The ground-state spin of Cu₅Mn₃ as an 8-site fragment of the triangular lattice

Sites 1, 5, 8 are Mn²⁺ (s = 5/2); sites 2, 3, 4, 6, 7 are Cu²⁺ (s = 1/2). H = Σ J Sᵢ·Sⱼ over 11 bonds (model values, cm⁻¹):
J = 30 on 2–3, 2–4, 3–4, 4–6, 6–7
J = 10 on 1–2, 1–3, 4–5, 5–6, 6–8
J = 4 on 5–8
Without diagonalizing, which total spin from 0 to 10 has the least energy E(S)? M is the total Sᶻ.

Bounds are rounded outwards (lower ones down, upper ones up). Differences and the percentage come from the printed bounds.

Lieb–Mattis fails on the loop 1–2–3–1, with its 3 antiferromagnetic bonds. A best collinear state turns 2, 3, 5, 6 down and frustrates 2–3, 5–6, for an energy −125 + 2×20 = −85 and |M| = 2.

S(A) sums the spins on the sites A, and a ⊗ b → c gives the sizes of two spins and of their sum. In a coupled state Sᵢ acts as gᵢS(A) (projection theorem), with g = 1 at first. Joining A to B adds the energy K times the product S(A)·S(B), where K = Σ J gᵢgⱼ over the bonds between them:
  Align S(1,4) to 3: g = 1/6 for s = 1/2 and 5/6 for s = 5/2.
  Align S(2,3) to 1: g = 1/2, inner bonds 30×0.25 = 7.5.
  S(1,4) with S(2,3), 3 ⊗ 1 → 2: product (6 − 12 − 2)/2 = −4, K = 2×10×(1/2)×(5/6) + 2×30×(1/6)×(1/2) = 40/3, energy −160/3; g scales by (12 − 4)/6 = 4/3 and −1/3.
  S(1,2,3,4) with S₈, 2 ⊗ 5/2 → 9/2: product (24.75 − 6 − 8.75)/2 = 5, K = 0, energy 0; g scales by (6 + 5)/24.75 = 4/9 and 5/9.
  S₆ with S₇, 1/2 ⊗ 1/2 → 0: product (0 − 0.75 − 0.75)/2 = −0.75, K = 30, energy −22.5.
  S(1,2,3,4,8) with S₅, 9/2 ⊗ 5/2 → 2: product (6 − 24.75 − 8.75)/2 = −13.75, K = 10×(8/81) + 4×(5/9) = 260/81, energy −3575/81.
So min E ≤ 7.5 − 160/3 − 22.5 − 3575/81 = −9110/81, with S = 2 carried by S(1…5,8). A matrix-product state certifies E(2) ≤ −118.75. Any sector with a lower bound above that is out.

Split H − 25M into solvable pieces, whose minima add up to a lower bound. M′ is a piece's own M:
  11 S₆·S₇ − 11M′ is least at 1/2 ⊗ 1/2 → 0: 11×(−0.75) − 11×0 = −8.25
  7 S₄·S(2,3,6) is least at 1/2 ⊗ 3/2 → 1: 7×(−1.25) = −8.75
  3 S₄·S(2,3,5,6) is least at 1/2 ⊗ 4 → 7/2: 3×(−2.5) = −7.5
  4 S₅·S(4,8) − 18M′ is least at 5/2 ⊗ 3 → 7/2: 4×(−2.5) − 18×(7/2) = −73
  2 S₆·S(4,7) is least at 1/2 ⊗ 1 → 1/2: 2×(−1) = −2
  2 S₆·S(7,8) − 7M′ is least at 1/2 ⊗ 3 → 5/2: 2×(−2) − 7×(5/2) = −21.5
  7 S₆·S(4,5,7) is least at 1/2 ⊗ 7/2 → 3: 7×(−2.25) = −15.75
  8 S₆·S(4,7,8) is least at 1/2 ⊗ 7/2 → 3: 8×(−2.25) = −18
  5 S(1,2,3)² − 25M′ is least at spin 3/2: 5×3.75 − 25×(3/2) = −18.75
  10 S(2,3,4)² is least at spin 1/2: 10×0.75 = 7.5
  1.5 S(4,5,6)² − 7M′ is least at spin 3/2: 1.5×3.75 − 7×(3/2) = −4.875
Bonds in several pieces get their full J: 20 + 10 = 30 on 2–3; 20 + 7 + 3 = 30 on 2–4; 4 + 2×3 = 10 on 4–5; 8 + 2×7 + 2×3 + 2 = 30 on 4–6; 7 + 3 = 10 on 5–6; 11 + 8 + 7 + 2×2 = 30 on 6–7; 8 + 2 = 10 on 6–8. The pieces' fields total 25 on 1, 2, 3; 18 + 7 = 25 on 4, 5, 8; 11 + 2×7 = 25 on 6; 11 + 7 = 18 on 7. The field missing on single spins costs at most 7×(1/2) = 3.5. Subtract the squares' s(s+1) terms, 89.125. The sum is −8.25 − 8.75 − 7.5 − 73 − 2 − 21.5 − 15.75 − 18 − 18.75 + 7.5 − 4.875 − 3.5 − 89.125 = −263.5, so at M = S, E(S) ≥ −263.5 + 25S. That reaches −118.75 at S ≈ 5.79, and excludes S ≥ 6.

A moment bound minimizes ⟨H⟩ requiring only ⟨O†O⟩ ≥ 0 for spin polynomials O of a given degree (at degree 3, scalars and vectors on connected sites), and that S² acts as S(S+1) in the moments used. Optimality adds two facts about a sector's lowest state: ⟨[H, Sᵢ·Sⱼ×Sₖ]⟩ = 0, and ⟨[O, [H, O]]⟩ ≥ 0 for O = Σ c Sᵢ·Sⱼ. Certified bounds on E(S) (costs are for S = 2), with a dash where one wasn't run:
S | multiplets | degree 1 (22 moments, <0.1 s) ≥ | degree 2 (208, 0.1 s) ≥ | + optimality (208, 0.1 s) ≥ | + degree 3 (441, 0.5 s) ≥ | trial ≤
0 | 32 | −159.05 | −109.00 | – | – | –
1 | 93 | −173.06 | −114.93 | −114.48 | −113.86 | −113.78
2 | 139 | −178.92 | −119.44 | −119.08 | −118.78 | −118.75
3 | 155 | −175.79 | −115.31 | −114.86 | −114.34 | −114.22
4 | 141 | −169.71 | −108.17 | – | – | –
5 | 112 | −160.36 | −97.58 | – | – | –
The spins not listed are already excluded.

Degree 1 removes none; degree 2 removes S = 0, 1, 3, 4 and 5. E(2) is enclosed to 0.03 cm⁻¹ (0.025% of 118.75). So the ground state has S = 2, as the collinear state suggests. The lowest level of another spin lies between −114.34 + 118.75 = 4.41 and −114.22 + 118.78 = 4.56 cm⁻¹ higher.

Uncertified mean ⟨Sᶻᵢ⟩ at M = S = 2 in the last relaxation (trial state in brackets): 2.12 (2.12) on {1}, −0.31 (−0.31) on {2,3}, 0.29 (0.29) on {4}, −1.47 (−1.47) on {5}, −0.17 (−0.17) on {6}, 0.22 (0.22) on {7}, 1.64 (1.64) on {8}. Over all sites they add up to M, apart from rounding.